Lehmann's bounds on two ¹Σ⁺ levels of LiHeH⁴⁺ (line with spacings R and 3R/2, R = 1.25 bohr)

Two electrons move in the continuum around fixed nuclei: Li, He and H lie on a line in that order, with spacings R and 3R/2, where R = 1.25. In atomic units Ĥ = h₁ + h₂ + 1/r₁₂, with h = −∇²/2 − 3/r_Li − 2/r_He − 1/r_H. Energies omit the nuclear repulsion, 6/1.25 + 2/1.875 + 3/3.125 ≈ 6.827. The point group is C∞v, of whose rotations about the z axis only multiples of 45° are used to sort the states. In the sector ¹Σ⁺ (totally symmetric), the levels are E₀ ≤ E₁ ≤ …, with each multiplet counted once. Enclose the lowest few together.

Energy bounds are rounded outwards (lower ones and ρ down, upper ones up), and certified gaps are rounded up. The height above E₀ and its percentage come from the printed bounds.

The states of h below −0.84 are counted by the eigenvalues above 1 of its Birman–Schwinger kernel. Expanding that in 1950 Sturmians, with a bound on the rest, shows that eigenvalue number 31 is at most 0.977, so there are only 30: 10×σ + 6×π + 3×δ + φ. Gaussian orbitals |i⟩ approximate those, and 3×σ + 2×π more allow for correlation. Bounds on their residuals prove h ≥ Σ eᵢ|i⟩⟨i| − 0.84(1 − P), where P projects on all 37. These are the main ones used below, with their radius about the centre of charge, their mean inverse distance from each kind of centre (which shows where they sit) and their e:

orbital | √⟨r²⟩ | ⟨1/r_Li⟩ | ⟨1/r_He⟩ | ⟨1/r_H⟩ | e
1σ | 1.02 | 2.85 | 0.94 | 0.34 | −6.515
2σ | 0.881 | 1.08 | 2.09 | 0.51 | −4.535
3σ | 2.04 | 0.52 | 0.72 | 0.98 | −2.517
4σ | 2.1 | 0.81 | 0.54 | 0.44 | −2.280
5σ | 2.2 | 0.68 | 0.75 | 0.36 | −1.918
6σ | 2.7 | 0.53 | 0.57 | 0.74 | −1.480

Without repulsion a configuration has its bare energy, the sum of its e. A state with an electron outside P is only known to lie above −6.515 − 0.84 = −7.355, a ceiling on every bound from these orbitals. Bazley's projection restores part of the repulsion: by Cauchy–Schwarz, 1/r₁₂ is at least the operator that is (Q r₁₂ Q)⁻¹ on a set Q of configurations and 0 elsewhere, so that replacement lowers every level.

Alone in Q, a configuration is lifted by 1/⟨r₁₂⟩, which is less than its true ⟨1/r₁₂⟩, while the others stay at their bare energies. The lowest few are:

sector | configuration | bare | ⟨r₁₂⟩ | bare + 1/⟨r₁₂⟩ | ⟨1/r₁₂⟩
¹Σ⁺ | (1σ)² | −6.515 − 6.515 = −13.030 | 0.7814 | −11.75 | 1.77
¹Σ⁺ | 1σ 2σ | −6.515 − 4.535 = −11.050 | 1.213 | −10.23 | 1.15
¹Σ⁺ | (2σ)² | −4.535 − 4.535 = −9.070 | 1.089 | −8.15 | 1.30
¹Σ⁺ | 1σ 3σ | −6.515 − 2.517 = −9.032 | 2.457 | −8.62 | 0.553
¹Σ⁺ | 1σ 4σ | −6.515 − 2.280 = −8.795 | 1.925 | −8.28 | 0.737
¹Σ⁺ | 1σ 5σ | −6.515 − 1.918 = −8.433 | 1.954 | −7.92 | 0.683
¹Σ⁺ | 1σ 6σ | −6.515 − 1.480 = −7.995 | 2.907 | −7.65 | 0.522

That projection supplies a ρ ≤ Eₙ. Take the lowest n Ritz functions ψ of K correlated Gaussians, with upper bounds λ and residuals r = (Ĥ − λ)ψ. If their matrix of (Ĥ − x)(Ĥ − ρ) has k negative eigenvalues, then at least k levels lie between x and ρ, so Eₙ₋ₖ > x. That is Lehmann's bound. Even with half its kinetic energy, h is certified to stay above −12.1. So with T the electrons' kinetic energy and any s > 0, Ĥ + c ≥ (T + s)/2 for c = 24.2 + s/2. Dividing the product by Ĥ + c gives a weighted bound, in which (ρ + c)μ takes the place of ‖r‖² when x is near λ, for a certified μ ≥ 2⟨r|(T + s)⁻¹|r⟩. For comparison, "one by one" estimates the gap from applying that to single functions from the top down, each taking as its ρ the better of the result for the level above and Bazley's bound on it.

¹Σ⁺ has 13·14/2 (σ⊗σ) + 8·9/2 (π⊗π) + 3·4/2 (δ⊗δ) + 1·2/2 (φ⊗φ) = 134 configurations. With Q made from the lowest orbitals:

orbitals | size of Q | E₀ ≥ | E₁ ≥ | E₂ ≥
1 | 1 | −11.751 | −11.050 | −9.070
2 | 3 | −11.713 | −10.146 | −9.032
4 | 4 | −11.708 | −10.145 | −9.032
5 | 7 | −11.704 | −10.127 | −8.795
7 | 16 | −11.676 | −10.115 | −8.600
12 | 25 | −11.671 | −10.097 | −8.584
18 | 47 | −11.661 | −10.093 | −8.581
30 | 83 | −11.658 | −10.087 | −8.577
33 | 101 | −11.633 | −10.072 | −8.572
37 | 134 | −11.561 | −10.020 | −8.561

Take n = 2, ρ = −8.561, s = 5 and c = 26.7. In brackets is each Ritz value's gap to its weighted lower bound, with both rounded outwards:

K | λ₀ | λ₁ | seconds
8 | −11.380 (0.906) | −9.813 (2.338) | 0.3
16 | −11.437 (0.238) | −9.891 (0.828) | 0.6
32 | −11.449 (0.051) | −9.922 (0.163) | 1.3
64 | −11.4527 (0.0069) | −9.927 (0.024) | 3.3
128 | −11.45309 (0.00059) | −9.9279 (0.0023) | 9.4
256 | −11.453130 (0.000056) | −9.92800 (0.00023) | 32

At K = 256, the certified gaps compare with the estimates from the matrix's diagonal alone:

level | ‖r‖²/(ρ − λ) | unweighted gap | μ(ρ + c)/(ρ − λ) | weighted gap | one by one
E₀ | 0.534/2.892130 ≈ 0.18 | 0.19 | 8.77×10⁻⁶·18.139/2.892130 ≈ 5.5×10⁻⁵ | 0.000056 | 9.6×10⁻⁵
E₁ | 0.601/1.36700 ≈ 0.44 | 0.44 | 1.65×10⁻⁵·18.139/1.36700 ≈ 0.00022 | 0.00023 | 0.00022

level | leading configurations (uncertified) | best enclosure | height above E₀
E₀ | (1σ)² 93%, 1σ 2σ 5% | [−11.453186, −11.453130] | —
E₁ | 1σ 2σ 91% | [−9.92823, −9.92800] | [1.524900, 1.525186] (±0.0094%)